Raising a lower bound one operator at a time: 6 electrons in 4 orbitals of thionyl imide with its H–N–S–O dihedral at 125°

Thionyl imide (HNOS, SMILES N=S=O), turned about its N–S bond so that the dihedral H–N–S–O is 125° (from 180°). Bond lengths in Å: N–S 1.52; S–O 1.44. We keep 6 electrons in 4 localized RHF/cc-pVDZ orbitals, and freeze the other 26. Filled in the mean field: 1 = π(S–O), 2 = p(O), 3 = π(N–S). Empty: 4 = π*(N–S–O).

Let a_p and b_p remove an up and a down electron from orbital p, and E_pq = a_p†a_q + b_p†b_q. Then H = Σ h_pq E_pq + ½ Σ (pq|rs) (E_pq E_rs − δ_qr E_ps) is defined by these rounded integrals, with h_pq = h_qp and (pq|rs) = (qp|rs) = (rs|pq). Any others are set to zero. That can drop small repulsion integrals, apart from their mean field, which we add to h. With that and the rounding, this H is only a model of the active space. Energies are in millihartree.
h11 = −2811, h22 = −2912, h33 = −2039, h44 = −2055, h12 = −1, h13 = −18, h14 = −321, h23 = −64, h24 = 7, h34 = 99
(11|11) = 590, (11|22) = 588, (11|33) = 267, (11|44) = 400, (22|22) = 728, (22|33) = 249, (22|44) = 381, (33|33) = 518, (33|44) = 396, (44|44) = 421
(12|12) = 28, (13|13) = 12, (14|14) = 101, (23|23) = 2, (24|24) = 10, (34|34) = 94
(11|13) = −8, (11|14) = 123, (11|23) = 7, (11|24) = −2, (11|34) = −56, (22|13) = −16, (22|14) = 148, (22|23) = 7, (22|24) = −3, (22|34) = −49, (33|12) = 2, (33|13) = −13, (33|14) = −55, (33|23) = −2, (33|24) = −3, (33|34) = 91, (44|23) = 2, (44|34) = 2
(12|23) = −2, (12|24) = 14, (13|14) = −19, (13|23) = 2, (13|34) = −26, (14|24) = −2, (14|34) = −12, (23|24) = −2, (23|34) = −6

E₀ is the lowest energy of this finite-basis H for N↑ = 3 up and N↓ = 3 down electrons. Write u_p = a_p†a_p and d_p = b_p†b_p for the occupations. ⟨H⟩ is linear in the moments, the expectation values of normal-ordered products, which make up the reduced density matrices (RDMs). As H is real, we can take the state to be real, so that a product and its adjoint have the same moment. We also average every state over exchanging up and down, so that ⟨d1⟩ = ⟨u1⟩ and so on. Minimizing ⟨H⟩ over all values of the moments that meet a chosen set of necessary conditions is a semidefinite program, and gives a lower bound (the variational 2-RDM method, or bootstrap).

The N-representability conditions that we impose are:
- Sum rules: ⟨(N↑ − 3)X⟩ = ⟨(N↓ − 3)X⟩ = 0, where X is 1, a_p†a_q or b_p†b_q.
- Box bounds: a product of occupations has a moment between 0 and 1, and any other moment is within ±0.5.
- ⟨A†A⟩ ≥ 0 for each single operator A that is a product of one or two creators or annihilators.
- The square O†O has ⟨O†O⟩ ≥ 0 for every real combination O of the operators in a chosen basis, so that their moment matrix ⟨A†B⟩ is positive semidefinite. It has a block for each way of changing N↑ and N↓, up to exchanging them: a†a (with b†b and 1), a†b, aa, ba, a†a†, a†b†, a and a†. Complete blocks give the P (pair), Q (hole pair) and G (particle–hole) conditions. With only two holes, Q alone would already be exact.

This H is small enough to diagonalize, so we do that first. To make a trial state, we take the main kets of the exact lowest state, and optimize and round their amplitudes. This trial state, which we don't normalize, gives an upper bound. In its kets, pq creates the singlet pair a_p†b_q† + a_q†b_p†, and pp creates a_p†b_p†.
ψ = 100|11 22 33⟩ − 13|11 22 44⟩ − 12|22 33 44⟩ − 5|13 22 44⟩ − 3|11 22 34⟩ − 3|14 22 33⟩
Its energy is U ≈ −9381.689, and its correlation energy, counted from its first ket, is 26. The orbitals hold 1.97, 2.00, 1.96 and 0.07 electrons. By the gap we mean U minus the lower bound, and by a gain or loss a rise or fall of the lower bound. We also solve with complete blocks beforehand, and use that bound and E₀ to judge our progress and decide when to stop.

We start with the operators that act only within orbitals {1, 4} or {2, 3}:
Complete blocks: a, a†
Block a†a: 1, u1, a1†a4, u2, a2†a3, a3†a2, u3, a4†a1, u4, d1, b1†b4, d2, b2†b3, b3†b2, d3, b4†b1, d4
Block a†b: a1†b1, a1†b4, a2†b2, a2†b3, a3†b2, a3†b3, a4†b1, a4†b4
Block aa: a4a1, a3a2
Block ba: b1a1, b4a1, b2a2, b3a2, b2a3, b3a3, b1a4, b4a4
Block a†a†: a1†a4†, a2†a3†
Block a†b†: a1†b1†, a1†b4†, a2†b2†, a2†b3†, a3†b2†, a3†b3†, a4†b1†, a4†b4†
The bound is then −10096.

At each step we look for single operators or small groups that would rule out the current minimizer, and shortlist them, mainly by cheap estimates that use ψ. We try each candidate by solving again, and keep the one that raises the bound most per operator. Those that we show or work through are picked afterwards: the winner, and a sample that favours large gains and violations. Choices are made before rounding, and ties or very near ties are broken arbitrarily. Gains, losses and computed bounds follow from the rounded gaps, so a very small gain or loss shows as zero. Moments, matrix entries, weights and other diagnostics are each rounded from unrounded values, so they can disagree in the last digits, or show as zero when small. Numbers are computed in floating point unless they are called proved. Proved bounds are rounded outwards, and the windows between them come from the printed numbers, as do percentages. By the minimizer we mean the optimal moments, taken near their analytic centre if they aren't unique.

The dual solution is a certificate: it writes ⟨H⟩ as the bound plus nonnegative terms, such as weighted squares. A term's slack is its value in ψ, so the slacks add up to the gap and show where the bound, or ψ, falls short. In a tight certificate, an operator's square can therefore have a large weight only if the operator nearly annihilates ψ. A certificate's split into squares isn't unique, so squares that we quote in different places can come from different splits.

Step 1. The gap is 714. We try 51 candidates, and show 11.
Terms with most slack, taking at most one from each block: 386(0.5 + ⟨d3a3†a4⟩) has 181; 202(0.5 − ⟨d1a3†a4⟩) has 106.
(a) The minimizer has ⟨d1a3†a4⟩ = 0.5 (−0.03 in ψ; coefficient −224 in ⟨H⟩, counting every term with this moment), ⟨u1a3†a4⟩ = −0.5 (−0.03 in ψ; coefficient −148 in ⟨H⟩), ⟨u1⟩ = 0.99, ⟨u4⟩ = 0.03, ⟨u1d1⟩ = 0.98 and ⟨u3u4⟩ = 0.02. For O = a3†a4 + 0.7 u1 − 0.7 d1,
⟨O†O⟩ = [⟨u4⟩ − ⟨u3u4⟩] + 0.98⟨u1⟩ + 1.4⟨u1a3†a4⟩ − 1.4⟨d1a3†a4⟩ − 0.98⟨u1d1⟩ = 0.01 + 0.97 − 0.70 − 0.70 − 0.96 = −1.38, against 0.02 in ψ.
Adding a3†a4 would constrain ⟨d3a3†a4⟩, ⟨d1a3†a4⟩, ⟨d2a3†a4⟩, ⟨a1†b4†b3a4⟩ and 7 more, whose box-bound terms have slack 181 + 106 + 92 + 24 + 87 = 490. It gains 527.
(b) The minimizer has ⟨a1†b3†b2a2⟩ = 0.5 (0.00 in ψ; coefficient −8 in ⟨H⟩), ⟨u2a1†a3⟩ = 0.5 (0.01 in ψ; coefficient −56 in ⟨H⟩), ⟨u2⟩ = 1.00, ⟨u3⟩ = 0.98, ⟨u1u2⟩ = 0.98, ⟨u2u3⟩ = 0.98 and ⟨a2†b2†b3a3⟩ = 0.00. For O = b1†b2 − 0.7 a2†a3 + 0.7 b3†b2,
⟨O†O⟩ = [⟨u2⟩ − ⟨u1u2⟩] + 0.49[⟨u3⟩ − ⟨u2u3⟩] + 0.49[⟨u2⟩ − ⟨u2u3⟩] − 1.4⟨a1†b3†b2a2⟩ − 1.4⟨u2a1†a3⟩ − 0.98⟨a2†b2†b3a3⟩ = 0.02 + 0.00 + 0.01 − 0.70 − 0.70 + 0.00 = −1.37, against 0.01 in ψ.
Adding b1†b2 would constrain ⟨u2a1†a3⟩, ⟨u1a2†a4⟩, ⟨u4a1†a2⟩, ⟨a1†b3†b2a2⟩ and 2 more, whose box-bound terms have slack 51 + 4 + 4 + 4 + 8 = 71. It gains 76.
Gains from other candidates: a1†a3, b1†b3 and b3†b1 → 201; a2†a4 → 57; b2†b4 → 57; b4†b3 → 426; a3†b4 → 452; b4a3 → 195; a1†a2† → 60; a3†b4† → 427; a4†b3† → 427.
We keep a3†a4, which moves an electron from π*(N–S–O) to π(N–S). Since a3†a4 puts an electron into the nearly full π(N–S), it nearly annihilates ψ, and its square averages to only 0.020 there. The new certificate has a3†a4 in the square of d3 + 0.68 a3†a4 − 0.09 b1†b4 − 1.17 + …, with weight 412, and its cross terms with a3†a4 supply all of the coefficient −48 of ⟨a1†b4†b3a4⟩ in ⟨H⟩.

Step 2. The gap is 187.4. We try 50 candidates, and show 13.
Slack in each block or other part of the certificate, leaving out any that rounds to zero: box bounds 166, a†a 11, a†b 2, a†b† 6, a† 2.
Terms with most slack: 76(0.5 − ⟨a1†b1†b4a3⟩) has 38; 76(0.5 − ⟨a1†b3†b1a4⟩) has 38.
(a) The minimizer has ⟨a1†b2†b3a3⟩ = −0.5 (0.00 in ψ; coefficient 8 in ⟨H⟩), ⟨a1†b1†b4a3⟩ = 0.5 (0.00 in ψ; coefficient −76 in ⟨H⟩), ⟨u1⟩ = 0.95, ⟨u3⟩ = 0.85, ⟨u4⟩ = 0.23, ⟨u1u3⟩ = 0.80, ⟨u1u4⟩ = 0.18, ⟨u2u3⟩ = 0.82 and ⟨a1†a3†a4a2⟩ = 0.01. For O = b3†b1 + 0.8 a2†a3 − 0.7 a1†a4,
⟨O†O⟩ = [⟨u1⟩ − ⟨u1u3⟩] + 0.64[⟨u3⟩ − ⟨u2u3⟩] + 0.49[⟨u4⟩ − ⟨u1u4⟩] + 1.6⟨a1†b2†b3a3⟩ − 1.4⟨a1†b1†b4a3⟩ + 1.12⟨a1†a3†a4a2⟩ = 0.15 + 0.02 + 0.02 − 0.80 − 0.70 + 0.01 = −1.30, against 0.03 in ψ.
Adding b3†b1 would constrain ⟨a1†b1†b4a3⟩, ⟨a1†b3†b1a4⟩, ⟨d4a1†a3⟩, ⟨d2a1†a3⟩ and 3 more, whose box-bound terms have slack 38 + 38 + 16 + 16 + 18 = 126. It gains 119.4.
(b) The minimizer has ⟨d2a2†a4⟩ = 0.5 (0.00 in ψ; coefficient −12 in ⟨H⟩), ⟨u2⟩ = 0.97, ⟨u2d2⟩ = 0.95, ⟨u2d4⟩ = 0.22 and ⟨a2†a4⟩ = 0. For O = a2†b2† − a2†b4†,
⟨O†O⟩ = [1 − 2⟨u2⟩ + ⟨u2d2⟩] + [1 − ⟨u2⟩ − ⟨u4⟩ + ⟨u2d4⟩] − 2[⟨d2a2†a4⟩ − ⟨a2†a4⟩] = 0.01 + 0.02 − 1.00 = −0.97, against 0 in ψ.
Adding a2†b4† would constrain ⟨d4a2†a4⟩, ⟨a1†b4†b2a4⟩, ⟨a2†b3†b2a4⟩ and ⟨d2a2†a4⟩, whose box-bound terms have slack 5 + 4 + 4 + 1 = 14. It gains 13.8.
(c) The minimizer has ⟨a1†b3†b2a3⟩ = −0.5 (0.00 in ψ; coefficient 8 in ⟨H⟩) and ⟨a1†b3†b1a4⟩ = 0.5 (0.00 in ψ; coefficient −76 in ⟨H⟩). For O = b1†b3 − 0.7 a1†a4 + 0.7 a2†a3,
⟨O†O⟩ = [⟨u3⟩ − ⟨u1u3⟩] + 0.49[⟨u4⟩ − ⟨u1u4⟩] + 0.49[⟨u3⟩ − ⟨u2u3⟩] − 1.4⟨a1†b3†b1a4⟩ + 1.4⟨a1†b3†b2a3⟩ + 0.98⟨a1†a3†a4a2⟩ = 0.05 + 0.02 + 0.01 − 0.70 − 0.70 + 0.01 = −1.31, against 0.02 in ψ.
Adding b1†b3 would constrain ⟨a1†b1†b4a3⟩, ⟨a1†b3†b1a4⟩, ⟨d4a1†a3⟩, ⟨d2a1†a3⟩ and 3 more, whose box-bound terms have slack 38 + 38 + 16 + 16 + 18 = 126. It gains 135.3.
Gains from other candidates: a2†a4 → 27.2; a3†a1 → 119.1; b2†b4 → 27.3; b3†b4 → 2.8; a1†b3 → 52.0; a4†b2 → 12.1; b1a3 → 26.3; a2†a4† → 3.8; a1†b2†, a1†b3† and a3†b1† → 103.4; a1†b3† → 63.6.
We keep b1†b3, which moves an electron from π(N–S) to π(S–O). Since b1†b3 puts an electron into the nearly full π(S–O), it nearly annihilates ψ, and its square averages to only 0.017 there. The new certificate has b1†b3 in the square of b1†b3 + 0.95 d3 + 0.73 a3†a4 − 0.21 a1†a4 + …, with weight 179, and its cross terms with b1†b3 supply all of the coefficient −76 of ⟨a1†b3†b1a4⟩ in ⟨H⟩.

Step 3. The gap is 52.1. We try 45 candidates, and show 11.
Slack by part: box bounds 36, a†a 12, a†b 1, a†b† 3.
Terms with most slack: the square of d3 + 0.6 a3†a4 + 0.56 b1†b3 − 0.97 + … with weight 440 has 10; 11(0.5 + ⟨d4a2†a4⟩) has 5.
(a) The minimizer has ⟨a2†b2†b4a3⟩ = 0.5 (0.00 in ψ; coefficient −8 in ⟨H⟩). For A = a2†b2† and B = a3†b4†,
⟨A†A⟩ = 1 − 2⟨u2⟩ + ⟨u2d2⟩ = 0.00
⟨A†B⟩ = ⟨a2†b2†b4a3⟩ = 0.5, ⟨B†B⟩ = 1 − ⟨u3⟩ − ⟨u4⟩ + ⟨u3d4⟩ = 0
So O = A − B has ⟨O†O⟩ = −1.0, against less than 0.01 in ψ.
Adding a3†b4† would constrain ⟨a2†b2†b4a3⟩ and ⟨d3a2†a4⟩, whose box-bound terms have slack 4 + 1 = 5. It gains 13.3.
(b) The minimizer has ⟨d4a2†a4⟩ = −0.5 (0.00 in ψ; coefficient 0 in ⟨H⟩), ⟨u4⟩ = 0.10, ⟨u2d4⟩ = 0.09 and ⟨u4d4⟩ = 0.09. For O = a2†b4 − a4†b4,
⟨O†O⟩ = [⟨u4⟩ − ⟨u2d4⟩] + [⟨u4⟩ − ⟨u4d4⟩] + 2⟨d4a2†a4⟩ = 0.01 + 0.01 − 1.00 = −0.98, against less than 0.01 in ψ.
Adding a2†b4 would constrain ⟨d4a2†a4⟩, ⟨a1†b2†b4a4⟩, ⟨a2†b2†b4a3⟩ and ⟨d2a2†a4⟩, whose box-bound terms have slack 5 + 4 + 4 + 1 = 14. It gains 13.8.
(c) The minimizer has ⟨a1†b4†b2a4⟩ = 0.5 (0.00 in ψ; coefficient −8 in ⟨H⟩), ⟨u1d4⟩ = 0.08 and ⟨d4a1†a4⟩ = 0.01. For O = b2a4 − 0.7 b4a1 + 0.7 b4a4,
⟨O†O⟩ = ⟨u2d4⟩ + 0.49⟨u1d4⟩ + 0.49⟨u4d4⟩ − 1.4⟨a1†b4†b2a4⟩ + 1.4⟨d4a2†a4⟩ − 0.98⟨d4a1†a4⟩ = 0.09 + 0.04 + 0.04 − 0.70 − 0.70 − 0.01 = −1.24, against 0.06 in ψ.
Adding b2a4 would constrain ⟨d4a2†a4⟩, ⟨a1†b4†b2a4⟩, ⟨a2†b3†b2a4⟩ and ⟨d2a2†a4⟩, whose box-bound terms have slack 5 + 4 + 4 + 1 = 14. It gains 11.5.
Gains from other candidates: a2†a4 → 24.1; a3†a1 → 4.9; b2†b4 → 24.1; b4†b2 → 19.7; b4†b3 → 4.9; b4a3 → 4.0; a1†b2† → 10.1; a3†b1† → 10.8.
We keep a2†a4, which moves an electron from π*(N–S–O) to p(O). The new certificate has a2†a4 in the square of a2†a4 + 0.44 a3†a4 + 0.18 u3 − 0.11 b2†b3 + …, with weight 35, and its cross terms with a2†a4 supply all of the coefficient −8 of ⟨a2†b3†b2a4⟩ in ⟨H⟩.

Step 4. The gap is 28.01. We try 35 candidates, and show 11.
Slack by part: box bounds 12.0, a†a 12.6, a†b 1.1, a†b† 2.3.
(a) The minimizer has ⟨d3a1†a2⟩ = −0.5 (0.00 in ψ; coefficient 8 in ⟨H⟩), ⟨u3⟩ = 0.94, ⟨u1d3⟩ = 0.92 and ⟨u2d3⟩ = 0.93. For O = a1†b3 − a2†b3,
⟨O†O⟩ = [⟨u3⟩ − ⟨u1d3⟩] + [⟨u3⟩ − ⟨u2d3⟩] + 2⟨d3a1†a2⟩ = 0.02 + 0.01 − 1.00 = −0.97, against 0.01 in ψ.
Adding a1†b3 would constrain ⟨a1†b2†b3a2⟩ and ⟨d3a1†a2⟩, whose box-bound terms have slack 4.0 + 4.0 = 8.0. It gains 8.63.
(b) The minimizer has ⟨a1†b1†b4a3⟩ = 0.12 (0.00 in ψ; coefficient −76 in ⟨H⟩), ⟨u1⟩ = 0.97, ⟨u4⟩ = 0.11, ⟨u1u3⟩ = 0.91 and ⟨u1u4⟩ = 0.08. For O = a1†a4 − 0.9 b3†b1,
⟨O†O⟩ = [⟨u4⟩ − ⟨u1u4⟩] + 0.81[⟨u1⟩ − ⟨u1u3⟩] − 1.8⟨a1†b1†b4a3⟩ = 0.030 + 0.049 − 0.216 = −0.137, against 0.039 in ψ.
Adding b3†b1 gains 6.95.
(c) The minimizer has ⟨a1†b2†b3a2⟩ = 0.5 (0.00 in ψ; coefficient −8 in ⟨H⟩), ⟨u1u2⟩ = 0.95 and ⟨u2u3⟩ = 0.92. For O = a2†a3 − b2†b1,
⟨O†O⟩ = [⟨u3⟩ − ⟨u2u3⟩] + [⟨u1⟩ − ⟨u1u2⟩] − 2⟨a1†b2†b3a2⟩ = 0.02 + 0.02 − 1.00 = −0.96, against 0 in ψ.
Adding b2†b1 would constrain ⟨a1†b3†b2a2⟩, ⟨a1†b2†b3a2⟩ and ⟨d3a1†a2⟩, whose box-bound terms have slack 4.0 + 4.0 + 4.0 = 12.0. It gains 12.33.
Gains from other candidates: a1†a2 → 11.81; a2†a1 → 11.83; b1†b2 → 11.59; a2†b1 → 4.04; a3†b1 → 11.09; b2a4 → 0.00; a2†b1† → 4.56; a3†b1† → 10.58.
We keep b2†b1, which moves an electron from π(S–O) to p(O).

If a square averages to −v at the minimizer, forcing it up to zero should raise the bound by about kv²/2, where k is its stiffness. A new operator often gains more than that, since it allows other squares too. One extra solve gives the stiffness of every square: 1/k = gᵀ(∇²Φ)⁻¹g, where g is the gradient of that average with respect to the independent moments, and Φ = −μ Σ log det is the interior-point solver's barrier, summed over the blocks and scalar inequalities, at the central path's point with μ = gap/200. These estimates can be a poor guide, so we leave them out at steps where box bounds account for much of the gap, and out of a step's table, or its set of worked examples, if that has an estimate far above the gap.

Step 5. The gap is 15.68. We try 36 candidates, and show 9.
Terms with most slack: the square of d3 + 0.59 a3†a4 + 0.57 b1†b3 − 1.03 + … with weight 444 has 9.3; the square of a3†b3† + 0.25 a4†b4† + 0.24 a1†b1† + 0.24 a2†b2† + … with weight 388 has 2.3.
(a) The minimizer has ⟨a1†b1†b4a3⟩ = 0.12 (0.00 in ψ; coefficient −76 in ⟨H⟩), ⟨u1⟩ = 0.97, ⟨u4⟩ = 0.10, ⟨u1u3⟩ = 0.91 and ⟨u1u4⟩ = 0.07. For O = a1†a4 − 0.9 b3†b1,
⟨O†O⟩ = [⟨u4⟩ − ⟨u1u4⟩] + 0.81[⟨u1⟩ − ⟨u1u3⟩] − 1.8⟨a1†b1†b4a3⟩ = 0.030 + 0.049 − 0.216 = −0.137, against 0.039 in ψ.
Adding b3†b1 would give the enlarged matrix the lowest eigenvalue −0.10, whose eigenvector's square has stiffness 1200, which suggests a gain of 6.0. It gains 7.24.
(b) The minimizer has ⟨u1d3⟩ = 0.92 and ⟨u1d4⟩ = 0.08. For O = a1†b4 + 0.9 a3†b1,
⟨O†O⟩ = [⟨u4⟩ − ⟨u1d4⟩] + 0.81[⟨u1⟩ − ⟨u1d3⟩] − 1.8⟨a1†b1†b4a3⟩ = 0.020 + 0.041 − 0.216 = −0.155, against 0.036 in ψ.
Adding a3†b1 would give eigenvalue −0.094 and stiffness 890, so we expect 3.9. It gains 4.37.
(c) The minimizer has ⟨u2d4⟩ = 0.09 (0.04 in ψ) and ⟨d2a3†a4⟩ = −0.004 (−0.027 in ψ; coefficient −196 in ⟨H⟩). For A = a2†b4, B = a1†b1 and C = a2†b3,
⟨A†A⟩ = ⟨u4⟩ − ⟨u2d4⟩ = 0.009
⟨A†B⟩ = −⟨a1†b2†b1a4⟩ = 0.017, ⟨B†B⟩ = ⟨u1⟩ − ⟨u1d1⟩ = 0.015
⟨A†C⟩ = ⟨a3†a4⟩ − ⟨d2a3†a4⟩ = −0.012, ⟨B†C⟩ = −⟨a1†b2†b1a3⟩ = 0.001, ⟨C†C⟩ = ⟨u3⟩ − ⟨u2d3⟩ = 0.007
So O = A − 0.7B + 0.7C has ⟨O†O⟩ = −0.022, against 0.0016 in ψ.
Adding a2†b4 would give eigenvalue −0.015 and stiffness 550, so we expect 0.06. It gains 0.57.
Gains from other candidates: a4†a3 → 1.60; a1†a3† → 0.80; a3†a4† → 1.23; a2†b4† → 1.06; a3†b4† → 7.21; a4†b3† → 7.21.
We keep b3†b1, which moves an electron from π(S–O) to π(N–S).

Step 6. The gap is 8.44. We try 36 candidates, and show 12.
Slack by part: a†a 5.7, a†b 0.8, a†b† 1.9.
Terms with most slack: the square of d3 + 0.5 a3†a4 + 0.44 d4 − 1.36 + … with weight 628 has 4.8; the square of a3†b3† + 0.31 a2†b2† + 0.23 a4†b4† + 0.22 a1†b1† + … with weight 380 has 1.9.
(a) The minimizer has ⟨u1u4⟩ = 0.07 (0.02 in ψ) and ⟨a1†b3†b4a4⟩ = 0.10 (0.05 in ψ; coefficient −48 in ⟨H⟩). For A = a1†a4, B = a3†a4, C = b4†b3 and D = b4†b1,
⟨A†A⟩ = ⟨u4⟩ − ⟨u1u4⟩ = 0.0231
⟨A†B⟩ = −⟨u4a1†a3⟩ = −0.0227, ⟨B†B⟩ = ⟨u4⟩ − ⟨u3u4⟩ = 0.060
⟨A†C⟩ = ⟨a1†b3†b4a4⟩ = 0.103, ⟨B†C⟩ = ⟨a3†b3†b4a4⟩ = −0.171, ⟨C†C⟩ = ⟨u3⟩ − ⟨u3u4⟩ = 0.91
⟨A†D⟩ = ⟨a1†b1†b4a4⟩ = −0.106, ⟨B†D⟩ = ⟨a1†b3†b4a4⟩ = 0.103, ⟨C†D⟩ = ⟨a1†a3⟩ − ⟨u4a1†a3⟩ = −0.005, ⟨D†D⟩ = ⟨u1⟩ − ⟨u1u4⟩ = 0.91
So O = A − 0.4B − 0.2C + 0.16D has ⟨O†O⟩ = −0.0048, against 0.010 in ψ.
Adding b4†b3 would give eigenvalue −0.021 and stiffness 4600, so we expect 1.0. It gains 3.93.
(b) The minimizer has ⟨u1d3⟩ = 0.92 (0.97 in ψ) and ⟨a1†b3†b2a2⟩ = 0.010 (0.000 in ψ; coefficient −8 in ⟨H⟩). For A = a1†b3†, B = a2†b2† and C = a4†b4†,
⟨A†A⟩ = 1 − ⟨u1⟩ − ⟨u3⟩ + ⟨u1d3⟩ = 0.006
⟨A†B⟩ = ⟨a1†b3†b2a2⟩ = 0.010, ⟨B†B⟩ = 1 − 2⟨u2⟩ + ⟨u2d2⟩ = 0.001
⟨A†C⟩ = ⟨a1†b3†b4a4⟩ = 0.10, ⟨B†C⟩ = ⟨a2†b2†b4a4⟩ = −0.03, ⟨C†C⟩ = 1 − 2⟨u4⟩ + ⟨u4d4⟩ = 0.88
So O = A − 0.8B − 0.1C has ⟨O†O⟩ = −0.025, against 0.0024 in ψ.
Adding a1†b3† would give eigenvalue −0.030 and stiffness 2000, so we expect 0.90. It gains 2.12.
Gains from other candidates: a1†a2 → 0.08; a4†a3 → 1.61; a1†b3 → 0.23; a3†b4 → 0.80; a1†a2† → 0.58; a1†a3† → 0.27; a3†b1† → 2.12; a3†b4† and a4†b3† → 2.70; a4†b2† → 0.64; a4†b3† → 1.65.
We keep b4†b3, which moves an electron from π(N–S) to π*(N–S–O).

Step 7. The gap is 4.51. We try 33 candidates, and show 7.
add | lowest eigenvector of the enlarged matrix | eigenvalue −v | eigenvector's square in ψ | k | kv²/2 | gain
a3†b1 | 0.7 a1†b1 − 0.6 a2†b2 + 0.3 a3†b1 − 0.2 a3†b2 + … | −0.0032 | 0.0011 | 15000 | 0.08 | 0.13
a3†b4 | 0.6 a3†b4 − 0.5 a3†b3 + 0.5 a4†b4 + 0.2 a2†b3 + … | −0.030 | 0.0044 | 970 | 0.44 | 1.80
a2†a4† | 0.7 a2†a4† − 0.5 a1†a4† + 0.5 a2†a3† | −0.0043 | 0 | 26000 | 0.24 | 0.37
a1†b2† | 0.7 a1†b2† − 0.5 a4†b1† + 0.4 a1†b4† − 0.2 a3†b3† + … | −0.011 | 0.0013 | 380 | 0.02 | 0.39
a3†b4† | 0.6 a3†b4† + 0.5 a1†b4† + 0.5 a3†b3† − 0.2 a2†b2† + … | −0.026 | 0.0005 | 2700 | 0.91 | 2.15
a3†b4†, a4†b3† | 0.6 a3†b4† + 0.6 a4†b3† + 0.5 a3†b3† + 0.2 a1†b4† + … | −0.049 | 0.0022 | 720 | 0.86 | 3.57
a4†b3† | 0.6 a4†b3† + 0.5 a4†b1† + 0.5 a3†b3† − 0.2 a2†b2† + … | −0.026 | 0.0005 | 2700 | 0.91 | 2.15
We keep a3†b4†, which puts a pair into π(N–S) and π*(N–S–O).

Step 8. The gap is 2.361. We try 34 candidates.
Slack by part: a†a 1.45, a†b 0.65, a†b† 0.26.
Terms with most slack: the square of a3†a4 + 0.96 d3 + 0.91 d4 − 2.56 + … with weight 135 has 0.7; the square of a3†b3 − 0.84 a4†b4 + 0.22 a1†b4 − 0.2 a1†b1 + … with weight 108 has 0.6.
As a check, we then solve for each operator not yet in block a†a, with these gains: a1†a2 → 0.093; a1†a3 → 0.224; a2†a1 → 0.251; a3†a1 → 0.231; a4†a2 → 0.079; a4†a3 → 0.201; b1†b2 → 0.108; b2†b4 → 0.259; b3†b4 → 1.199; b4†b2 → 0.182.
And for each not yet in block a†b: a1†b2 → 0.050; a1†b3 → 0.624; a2†b1 → 0.041; a2†b4 → 0.052; a3†b1 → 0.197; a3†b4 → 0.409; a4†b2 → 0.152; a4†b3 → 0.844.
And for each not yet in block a†a†: a1†a2† → 0.036; a1†a3† → 0.192; a2†a4† → 0.192; a3†a4† → 0.036.
And for each not yet in block a†b†: a1†b2† → 0.326; a1†b3† → 0.677; a2†b1† → 0.381; a2†b4† → 0.244; a3†b1† → 0.807; a4†b2† → 0.384; a4†b3† → 1.417.
The best of these is also the best of our candidates. We keep a4†b3†, which puts a pair into π(N–S) and π*(N–S–O). The new certificate has a4†b3† in the square of a4†b3† + 0.97 a3†b3† + 0.93 a3†b4† − 0.25 a1†b1† + …, with weight 96, and its cross terms with a4†b3† supply 188 of the coefficient 364 of ⟨d3a3†a4⟩ in ⟨H⟩.

Step 9. The gap is 0.944. We try 33 candidates, and show 11.
Slack by part: a†a 0.59, a†b 0.13, a†b† 0.22.
Terms with most slack: the square of a1†a4 − 0.78 d3 − 0.77 u3 + 2.84 + … with weight 174 has 0.31; the square of a2†b2† + 0.81 a3†b3† − 0.21 a2†b3† − 0.21 a3†b2† + … with weight 106 has 0.22; the square of a2†b2 − 0.7 a1†b1 + 0.43 a3†b3 + 0.27 a1†b4 + … with weight 40 has 0.14.
(a) The minimizer has ⟨a1†b3†b1a3⟩ = −0.003 (0.002 in ψ; coefficient 24 in ⟨H⟩). For A = a1†b1, B = a3†b3 and C = a1†b3,
⟨A†A⟩ = ⟨u1⟩ − ⟨u1d1⟩ = 0.0047
⟨A†B⟩ = −⟨a1†b3†b1a3⟩ = 0.0025, ⟨B†B⟩ = ⟨u3⟩ − ⟨u3d3⟩ = 0.0046
⟨A†C⟩ = ⟨a1†a3⟩ − ⟨d1a1†a3⟩ = 0.0069, ⟨B†C⟩ = −⟨d3a1†a3⟩ = −0.0061, ⟨C†C⟩ = ⟨u3⟩ − ⟨u1d3⟩ = 0.016
So O = A − 0.9B − 0.7C has ⟨O†O⟩ = −0.0056, against 0.0032 in ψ.
Adding a1†b3 would give eigenvalue −0.0043 and stiffness 19000, so we expect 0.18. It gains 0.199.
(b) The minimizer has ⟨a1†b3†b1a3⟩ = −0.003 (0.002 in ψ; coefficient 24 in ⟨H⟩) and ⟨u1d3⟩ = 0.961 (0.966 in ψ). For A = a1†b3†, B = a3†b1† and C = a4†b4†,
⟨A†A⟩ = 1 − ⟨u1⟩ − ⟨u3⟩ + ⟨u1d3⟩ = 0.002
⟨A†B⟩ = ⟨a1†b3†b1a3⟩ = −0.0025, ⟨B†B⟩ = 1 − ⟨u1⟩ − ⟨u3⟩ + ⟨u1d3⟩ = 0.002
⟨A†C⟩ = ⟨a1†b3†b4a4⟩ = 0.050, ⟨B†C⟩ = ⟨a1†b3†b4a4⟩ = 0.050, ⟨C†C⟩ = 1 − 2⟨u4⟩ + ⟨u4d4⟩ = 0.95
So O = A + B − 0.1C has ⟨O†O⟩ = −0.012, against 0 in ψ.
Adding a1†b3† and a3†b1† would give eigenvalue −0.0077 and stiffness 8800, so we expect 0.26. They gain 0.543, and separately they gain 0.404 and 0.404.
(c) The minimizer has ⟨u4⟩ = 0.043 (0.037 in ψ) and ⟨d3a1†a4⟩ = −0.022 (−0.025 in ψ; coefficient −220 in ⟨H⟩). For A = a4†b3† and B = a1†b3†,
⟨A†A⟩ = 1 − ⟨u3⟩ − ⟨u4⟩ + ⟨u3d4⟩ = 0.0017
⟨A†B⟩ = −⟨a1†a4⟩ + ⟨d3a1†a4⟩ = 0.0038, ⟨B†B⟩ = 1 − ⟨u1⟩ − ⟨u3⟩ + ⟨u1d3⟩ = 0.0024
So O = A − 0.9B has ⟨O†O⟩ = −0.0032, against 0.00022 in ψ.
Adding a1†b3† would give eigenvalue −0.0038 and stiffness 17000, so we expect 0.12. It gains 0.404.
Gains from other candidates: a1†a3 and a3†a1 → 0.205; b3†b4 → 0.064; b4†b2 → 0.134; a2†b4 → 0.002; a4†b2 → 0.014; a1†a3† → 0.093; a1†b2† → 0.143; a3†b1† → 0.404.
We keep a1†b3†, which puts a pair into π(S–O) and π(N–S).

Step 10. The gap is 0.540. We try 29 candidates.
Slack by part: a†a 0.23, a†b 0.13, a†b† 0.18.
Terms with most slack: the square of a2†b2† + 0.38 a3†b3† − 0.22 a2†b3† − 0.22 a3†b2† + … with weight 204 has 0.18; the square of a2†b2 − 0.58 a1†b1 + 0.43 a3†b3 − 0.21 a4†b4 + … with weight 48 has 0.13.
As a check, we then solve for each operator not yet in block a†a, with these gains: a1†a2 → 0.043; a1†a3 → 0.170; a2†a1 → 0.027; a3†a1 → 0.196; a4†a2 → 0.008; a4†a3 → 0.048; b1†b2 → 0.034; b2†b4 → 0.007; b3†b4 → 0.042; b4†b2 → 0.073.
And for each not yet in block a†b: a1†b2 → 0.002; a1†b3 → 0.152; a2†b1 → 0.048; a2†b4 → 0.019; a3†b1 → 0.147; a3†b4 → 0.094; a4†b2 → 0.007; a4†b3 → 0.065.
And for each not yet in block a†a†: a1†a2† → 0.046; a1†a3† → 0.012; a2†a4† → 0.012; a3†a4† → 0.046.
And for each not yet in block a†b†: a1†b2† → 0.095; a2†b1† → 0.100; a2†b4† → 0.094; a3†b1† → 0.139; a4†b2† → 0.088.
The best of these is also the best of our candidates. We keep a3†a1, which moves an electron from π(S–O) to π(N–S).

With 10 operators added, the bound is −9382.033 and the gap is 0.344. We stop here, because little is left to gain in this way.

To judge what completing one block would gain, we can add up kv²/2 over the negative eigenvectors that it would have at the last minimizer:
block | lowest eigenvalue | Σ kv²/2 | gain
a†a | −0.0015 | 0.086 | 0.117
a†b | −0.0030 | 0.042 | 0.128
aa | 0.0064 | 0 | 0.000
ba | 0.0007 | 0 | 0.000
a†a† | −0.00091 | 0.045 | 0.058
a†b† | −0.0040 | 0.062 | 0.134
Completing every block, which gives all of P, Q and G, would leave a gap of 0.204. Adding the T1 and T2 conditions as well, ⟨O†O + OO†⟩ ≥ 0 for every cubic O, would leave 0.204.

To see which of the first 9 choices still matter, we take each out of the final basis in turn:
operators | gain when added | loss if removed now
a3†a4 | 527 | 7.33
b1†b3 | 135.3 | 0.191
a2†a4 | 24.1 | 18.10
b2†b1 | 12.33 | 4.02
b3†b1 | 7.24 | 0.125
b4†b3 | 3.93 | 1.301
a3†b4† | 2.15 | 1.015
a4†b3† | 1.417 | 1.134
a1†b3† | 0.404 | 0.483

Call an orbital full if it holds over 1.5 electrons in ψ, empty if under 0.5, and otherwise half-full. This is what the bound loses when a whole class of operators is taken out of the basis, leaving aside the constant and any linear operators:
takes electrons from | puts them into | operators | loss
full | full | 19 | 503
empty | full | 5 | 118.6
full | empty | 4 | 9.46
empty | empty | 3 | 10.00
empty, full | – | 3 | 0.000
full, full | – | 6 | 0.000
empty, empty | – | 1 | 0.000
– | empty, full | 5 | 29.42
– | full, full | 7 | 54.8
– | empty, empty | 1 | 11.98

The sum-of-squares certificate for the conditions that we chose, rounded to rational numbers and verified in exact arithmetic, proves E₀ ≥ −9382.034. These are some of its main squares:
weight | operator | slack
604 | a3†b3† + 0.22 a3†b4† + 0.18 a4†b3† + 0.17 a1†b3† + … | 0.012
395 | a1†a4 − 0.66 u3 − 0.61 d4 + 1.81 + … | 0.030
373 | a1†b1† + 0.23 a4†b1† + 0.22 a1†b4† + 0.11 a4†b4† + … | <0.0001
318 | a1†b3† − 0.54 a4†b3† − 0.35 a1†b4† − 0.28 a3†b4† + … | 0.0005
94 | b1†b3 − 0.92 u3 − 0.66 a3†a1 + 1.44 + … | 0.038
63 | a2†a3 + 0.95 d1 + 0.86 d4 − 0.92 + … | 0.075
To see why a1†b1† and a4†b4† go together, note that a1†b1†|22 33 44⟩ = a4†b4†|11 22 33⟩. These kets have amplitudes −12 and 100 in ψ, so they cancel in a1†b1† + 0.12 a4†b4†. Its square averages to 0 in ψ, against 0.014 for a1†b1† alone.
Note that u3|11 22 33⟩ = |11 22 33⟩. So this ket of ψ is annihilated by u3 − 1. Its square averages to 0.020 in ψ, against 1.0 for u3 alone.
Note that d1|11 22 33⟩ = |11 22 33⟩. So this ket of ψ is annihilated by d1 − 1. Its square averages to 0.017 in ψ, against 1.0 for d1 alone.

With the trial state, we have proved −9382.034 ≤ E₀ ≤ −9381.689, a window of 0.345, or 1.3% of ψ's correlation energy. Our earlier diagonalization gave E₀ ≈ −9381.893, so the lower bound is off by 0.141 and the upper by 0.204.